A one-dimensional cluster A₂B₂ with contact forces

The real line holds two bosons A of mass 2 and two bosons B of mass 3. H = Σpᵢ²/2mᵢ + Σgᵢⱼδ(xᵢ − xⱼ) over six pairs (ħ = 1), where g(AA) = −1, g(AB) = −4 and g(BB) = −2. Is A₂B₂ stable, and where is the bottom E of its spectrum?

Decimal bounds, including those on the margin of stability, are rounded outwards (lower ones down, upper ones up). Percentages come from the printed bounds.

A pair of reduced mass μ has the cusp exp(−κ|x|), with κ = −μg: κ(AA) = 1 × 1 = 1, κ(AB) = 4 × 6/5 = 24/5 and κ(BB) = 2 × 3/2 = 3. So A₂ is bound at −½ × 1 × 1 = −1/2, AB is bound at −½ × 24/5 × 4 = −48/5 and B₂ is bound at −½ × 3 × 2 = −3.

Hall–Post: the internal kinetic energy is the sum of the pairs' relative ones with weights (mᵢ + mⱼ)/10, and each weight divides that pair's energy. That gives E ≥ −(1/2)/(2/5) − 4 × (48/5)/(1/2) − 3/(3/5) = −1661/20 = −83.0500.

Barta: E is at least the least Hψ/ψ of any positive ψ. The product ψ of the six cusps cancels every δ, and decays in each gap at the rate a = Σκ of the pairs spanning it. With vᵢ = −∂ᵢ ln ψ/mᵢ, the four orderings up to reflection have
ordering | a | v | Hψ/ψ = −Σ½mv² | probability
AABB | 53/5, 96/5, 63/5 | −53/10, −43/10, 11/5, 21/5 | −2809/100 − 1849/100 − 363/50 − 1323/50 = −803/10 | 0.2601
ABAB | 53/5, 68/5, 63/5 | −53/10, −1, 1/2, 21/5 | −2809/100 − 3/2 − 1/4 − 1323/50 = −563/10 | 0.3672
ABBA | 53/5, 68/5, 53/5 | −53/10, −1, 1, 53/10 | −2809/100 − 3/2 − 3/2 − 2809/100 = −2959/50 | 0.2182
BAAB | 63/5, 68/5, 63/5 | −21/5, −1/2, 1/2, 21/5 | −1323/50 − 1/4 − 1/4 − 1323/50 = −2671/50 | 0.1545
The least value, in AABB, proves E ≥ −803/10 = −80.3000. The probabilities go as 1/Πa, halved for ABBA and BAAB with no separate mirror image, and averaging with their unrounded values gives E ≤ −62.7261.

The v need not be a gradient. Squaring ∂ᵢ + mᵢvᵢ proves E ≥ −max Σ½mv² whenever the separation speeds of two neighbours, before and after their exchange, add up to at least −2g: 2 for AA, 8 for AB and 4 for BB. The optimum rounds to this, with v reversed and negated in mirror images.
ordering | v | Σ½mv²
AABB | −4.74, −3.74, 1.82, 3.82 | 63.3124
ABAB | −5.41, −1.49, 0.95, 4.46 | 63.33815
ABBA | −5.49, −1, 1, 5.49 | 63.2802
BAAB | −4.58, −0.5, 0.5, 4.58 | 63.4292
In ABAB, for instance, AB has 3.92 + 4.08 = 8 with BAAB, BA has 2.44 + 5.56 = 8 with AABB and AB has 3.51 + 4.49 = 8 with ABBA. Hence E ≥ −63.4292.

For an upper bound, let the rate in a gap depend freely on the two groups that it separates: a = 10.6 for A–AB₂, 12.8 for B–A₂B, 18.2 for A₂–B₂ and 14.3 for AB–AB.
ordering | probability, rounded to sum to 1 | v | Σ½mv² | contacts Σga
AABB | 0.2802 | −5.3, −3.8, 1.8, 64/15 | 74.70 | −10.6 − 72.8 − 25.6 = −109
ABAB | 0.3567 | −5.3, −37/30, 0.75, 64/15 | 58.24 | −42.4 − 57.2 − 51.2 = −150.8
ABBA | 0.2154 | −5.3, −37/30, 37/30, 5.3 | 60.74 | −42.4 − 28.6 − 42.4 = −113.4
BAAB | 0.1477 | −64/15, −0.75, 0.75, 64/15 | 55.74 | −51.2 − 14.3 − 51.2 = −116.7
The unrounded entries give E ≤ −62.9724, and sums of 3, 8 and 24 such functions, with identical particles told apart and then symmetrized, give −63.0204, −63.0965 and −63.1253 (1.5 s).

Against E ≤ −63.1253, relative gaps are 32% for Hall–Post, 27% for Barta and 0.32% for the unrounded v, whose bound is −63.3304 (10 ms). Uncertified, the optimum's multipliers (and the trial state) give probability 0.344 (0.357) to ABAB, 0.310 (0.293) to AABB and 0.210 (0.210) to ABBA, the trial state's three likeliest orderings, while ⟨δ⟩ is 4.94 (5.01) for AA, 6.80 (6.75) for AB and 6.49 (6.61) for BB.

The same bound on the fragments gives thresholds of at least −29.0182 for A + AB₂, at least −22.9221 for B + A₂B, −96/5 for AB + AB and −7/2 for A₂ + B₂. So A₂B₂ is stable, by at least 34.1071, or about 54% of |E|.